Ising model on the fcc lattice, with J₁, J₂, J₄ and J₆

The infinite fcc lattice consists of the integer points (x, y, z) with x + y + z even, with metric R² = x² + y² + z². Each site has a spin σ = ±1, and H = Σ J σᵢσⱼ, counting each pair once, with couplings labelled by symmetry class.

class | R² | example | pairs per site
1 | 2 | (0,0,0) to (1,1,0) | 6
2 | 4 | (0,0,0) to (2,0,0) | 3
4 | 8 | (0,0,0) to (2,2,0) | 6
6 | 12 | (0,0,0) to (2,2,2) | 4

Bound the ground-state energy per site, E₀, for (J₁, J₂, J₄, J₆) = (4, 1, −1, 1), (3, −1, 1, 1), (−1, 1, 1, 1), (5, −4, 3, −5) and (3, 2, 1, −2).

With spatial averages C = ⟨σᵢσⱼ⟩, the energy per site is E = 6J₁C₁ + 3J₂C₂ + 6J₄C₄ + 4J₆C₆. An inequality that holds in every state of a small cluster can be averaged over all the cluster's symmetry images. That makes it a linear constraint on these moments in any configuration, periodic or not. Below, a, b, c, … are the values on a cluster's sites, in order, and brackets give the classes of their pairs. Each step adds a constraint that the last optimum violates, and minimizes E again. The steps were picked from a wider search, with the final certificate known.

For (4, 1, −1, 1), E = 24C₁ + 3C₂ − 6C₄ + 4C₆. Term by term, E ≥ −37 at the moments (C₁, C₂, C₄, C₆) = (−1, −1, 1, −1).
On the equilateral triangle a (0,0,0), b (1,1,0), c (1,0,1) [all pairs in class 1], ⟨(a+b+c)²⟩ = 3 + 6C₁ ≥ 1, as the sum is odd, so L₁ = 1 + 3C₁ ≥ 0. It was −2 at the last optimum; now linear programming gives E ≥ −21 at (−1/3, −1, 1, −1).
On the right triangle a (0,0,0), b (2,0,0), c (1,1,0) [ac, bc in class 1; ab in 2], (a+b+c)² ≥ 1 gives L₂ = 1 + 2C₁ + C₂ ≥ 0. It was −2/3; now E ≥ −19 at (−1/3, −1/3, 1, −1).
On (0,0,0), (2,2,0), (0,0,2) [ac in 2; ab in 4; bc in 6], (b+c−a)² ≥ 1 gives L₃ = 1 − C₂ − C₄ + C₆ ≥ 0. It was −2/3; now E ≥ −49/3 at (−1/3, −1/3, 1, −1/3).
On a (1,−1,0), b (0,0,0), c (2,0,0), d (1,1,0), e (1,0,1) [ab, ac, ae, bd, be, cd, ce, de in 1; ad, bc in 2], ⟨(a+b+c+d+e)²⟩ = 5 + 16C₁ + 4C₂ ≥ 1, so L₄ = 1 + 4C₁ + C₂ ≥ 0. It was −2/3; now E ≥ −13 at (0, −1, 1, −1).
The certificate is E + 13 = 3L₃ + 6L₄ + 3(1 − C₄) + (1 + C₆), in which no term is negative. From above, a search of periodic cells suggests σ = −1 only where x + y − z ≡ 0 mod 4 (2-site cell, L1₁ order). Per cell 6 of 12, 6 of 6, 0 of 12 and 8 of 8 pairs are antiparallel, which matches the optimum, so E₀ = −13.
Relative to the ordering energy (a uniformly random configuration’s energy minus this one’s), 13, the gap went 185%, 62%, 46%, 26%, 0, and dropping one constraint reopens it to 31% (L₃) or 26% (L₄). For general couplings the multipliers are (3J₁ − 6J₂)/2 on L₃, 3J₁/2 on L₄, (6J₂ − 3J₁ − 12J₄)/2 on (1 − C₄) and (6J₂ + 8J₆ − 3J₁)/2 on (1 + C₆). Varying J₂ alone, the proof holds for 2/3 ≤ J₂ ≤ 2.

For (3, −1, 1, 1), E = 18C₁ − 3C₂ + 6C₄ + 4C₆. With L₁ to L₄, E ≥ −19 at (−1/3, 1, −1, −1).
On (2,0,0), (0,2,0), (0,0,2) [all pairs in class 4], (a+b+c)² ≥ 1 gives L₅ = 1 + 3C₄ ≥ 0. It was −2; now E ≥ −13 at (−1/3, 1/3, −1/3, −1).
The certificate is E + 13 = 6L₁ + 3L₃ + 3L₅ + (1 + C₆). Take σ = −1 only where 2x + z ≡ 0, 1 mod 4 (4-site cell, chalcopyrite-like order). Per cell 16 of 24, 4 of 12, 16 of 24 and 16 of 16 pairs are antiparallel, which matches the optimum, so E₀ = −13.
Relative to the ordering energy, 13, the gap went 46%, 0, and dropping one constraint reopens it to 18% (L₁), 15% (L₃) or 46% (L₅). As C₂ = 1/3 − L₃ − (1/3)L₅ + (1 + C₆), any configuration within ε of E₀ has 1/3 − (1/3)ε ≤ C₂ ≤ 1/3 + ε.

For (−1, 1, 1, 1), E = −6C₁ + 3C₂ + 6C₄ + 4C₆. With L₁ to L₅, E ≥ −15 at (1, −1, −1/3, −1).
On (0,0,0), (1,1,0), (2,2,0) [ab, bc in 1; ac in 4], (a−b+c)² ≥ 1 gives L₆ = 1 − 2C₁ + C₄ ≥ 0. It was −4/3; now E ≥ −11 at (1/3, −1, −1/3, −1).
On the sites of L₃, (a+b+c)² ≥ 1 gives L₇ = 1 + C₂ + C₄ + C₆ ≥ 0. It was −4/3; now E ≥ −7 at (1, −1, 1, −1).
The certificate is E + 7 = 3L₆ + 3L₇ + (1 + C₆). Take σ = −1 only where z ≡ 0, 1 mod 4 (4-site cell). Per cell 8 of 24, 4 of 12, 16 of 24 and 16 of 16 pairs are antiparallel, and the moments are (1/3, 1/3, −1/3, −1), so E₀ = −7.
Relative to the ordering energy, 7, the gap went 114%, 57%, 0, and dropping one constraint reopens it to 57% (L₆) or 57% (L₇). The simpler choice of σ = −1 only where x + y − z ≡ 0 mod 4 (2-site cell, L1₁ order) has moments (0, −1, 1, −1), so the certificate's nonzero term is L₆ = 2, and it lies 3·2 = 6 above the lower bound.

For (5, −4, 3, −5), E = 30C₁ − 12C₂ + 18C₄ − 20C₆. With L₁ to L₇, E ≥ −48 at (−1/3, 1, −1/3, 1).
On the sites of L₃, (a+b−c)² ≥ 1 gives L₈ = 1 − C₂ + C₄ − C₆ ≥ 0. It was −4/3; now E ≥ −28 at (−1/3, 1/3, 1/3, 1).
On a (0,−1,−1), b (1,−1,0), c (0,0,0), d (2,0,0), e (1,1,0), f (1,0,1), g (2,1,1) [ab, ac, bc, bd, bf, ce, cf, de, df, dg, ef, eg, fg in 1; be, cd in 2; ad, ae, af, bg, cg in a further class 3, with R² = 6; ag in 6], ⟨(b+c+d+e+2f+2g−a)²⟩ = 13 + 36C₁ + 4C₂ − 4C₆ ≥ 1, so L₉ = 3 + 9C₁ + C₂ − C₆ ≥ 0. It was −2/3; now E ≥ −136/5 at (−1/5, −1/5, −1/5, 1).
On a (0,0,0), b (1,1,0), c (0,2,0), d (2,2,0), e (1,0,1), f (0,1,1), g (2,1,1), k (1,2,1), l (0,0,2), m (2,0,2), o (1,1,2), p (2,2,2), add these lines, whose means follow the arrows:
  ab + ae + af + bc + bd + be + bf + bg + bk + cf + ck + dg + dk + ef + eg + el + em + eo + fk + fl + fo + gk + gm + go + gp + ko + kp + lo + mo + op → 30C₁
  bo + ek + fg − (ac + al + cd + dp + lm + mp) → −3C₂
  2(ad + am + dm) + cl + cp + lp → 9C₄
  −3(ap + cm + dl) → −9C₆
Over 2¹² states the least sum is −13, so L₁₀ = 13 + 30C₁ − 3C₂ + 9C₄ − 9C₆ ≥ 0. It was −16/5; now E ≥ −24 at (−1/3, 1, 1, 1).
The certificate is E + 24 = 9L₈ + L₁₀ + 2(1 − C₆). Take σ = −1 only where y ≡ 0 mod 2 (2-site cell, L1₀ order). Per cell 8 of 12, 0 of 6, 0 of 12 and 0 of 8 pairs are antiparallel, which matches the optimum, so E₀ = −24.
Relative to the ordering energy, 24, the gap went 100%, 17%, 13%, 0, and dropping one constraint reopens it to 50% (L₈) or 13% (L₁₀). For general couplings the multipliers are (30J₄ − 9J₁)/5 on L₈, J₁/5 on L₁₀, (6J₁ − 15J₂ − 30J₄)/5 on (1 − C₂) and −6J₄ − 4J₆ on (1 − C₆). Varying J₂ alone, the proof holds for J₂ ≤ −4.

For (3, 2, 1, −2), E = 18C₁ + 6C₂ + 6C₄ − 8C₆. With L₁ to L₁₀, E ≥ −16 at (0, −1, −1/3, 1).
On (0,0,0), (2,0,0), (0,2,0) [ab, ac in 2; bc in 4], (a+b+c)² ≥ 1 gives L₁₁ = 1 + 2C₂ + C₄ ≥ 0. It was −4/3; now E ≥ −264/19 at (−8/57, −25/57, −7/57, 1).
On the centred square a (0,0,0), b (2,0,0), c (1,1,0), d (0,2,0), e (2,2,0) [ac, bc, cd, ce in 1; ab, ad, be, de in 2; ae, bd in 4], ⟨(a+b+c+d+e)²⟩ = 5 + 8C₁ + 8C₂ + 4C₄ ≥ 1, so L₁₂ = 1 + 2C₁ + 2C₂ + C₄ ≥ 0. It was −16/57; now E ≥ −13 at (−1/6, −1/3, 0, 1).
On the sites of L₃, (a−b+c)² ≥ 1 gives L₁₃ = 1 + C₂ − C₄ − C₆ ≥ 0. It was −1/3; now E ≥ −166/13 at (−1/13, −11/39, −11/39, 1).
On a (0,1,−1), b (2,1,−1), c (0,0,0), d (2,0,0), e (1,1,0), f (0,2,0), g (2,2,0), k (0,−1,1), l (2,−1,1), m (1,0,1), o (0,1,1), p (2,1,1), r (0,0,2), s (2,0,2), add:
  3(ac + bd + ck + dl + fo + gp + or + ps) + 2(co + dp) + ae + af + be + bg + ce + cm + de + dm + ef + eg + eo + ep + km + kr + lm + ls + mo + mp + mr + ms → 48C₁
  2(cd + op) + ao + bp + cf + cr + dg + ds + ko + lp − 3(ab + fg + kl + rs) → 0, in class 2
  4(ak + bl + fr + gs) + ap + bo + cg + cs + df + dr + kp + lo → 24C₄
  −4(al + bk + fs + gr) → −16C₆
  2(cp + do) + ag + bf + ks + lr − (ad + bc + cl + dk + fp + go + os + pr) → 0, in class 3
Over 2¹⁴ states the least sum is −24, so L₁₄ = 3 + 6C₁ + 3C₄ − 2C₆ ≥ 0. It was −4/13; now E ≥ −12 at (−2/11, −3/11, −1/11, 9/11).
The certificate is E + 12 = (3/2)L₁₂ + 3L₁₃ + (5/2)L₁₄. Take σ = −1 only where x − z ≡ 0, 1 mod 4 (4-site cell). Per cell 12 of 24, 8 of 12, 16 of 24 and 0 of 16 pairs are antiparallel, and the moments are (0, −1/3, −1/3, 1), so E₀ = −12.
Relative to the ordering energy, 12, the gap went 33%, 16%, 8.3%, 6.4%, 0, and dropping one constraint reopens it to 3.7% (L₁₂), 8.3% (L₁₃) or 6.4% (L₁₄). The simpler choice of σ = −1 only where y ≡ 0 mod 2 (2-site cell, L1₀ order) has moments (−1/3, 1, 1, 1), so the certificate's nonzero terms are L₁₂ = 10/3 and L₁₄ = 2, and it lies (3/2)·(10/3) + (5/2)·2 = 10 above the lower bound.

The searches whose results were kept took 2 s.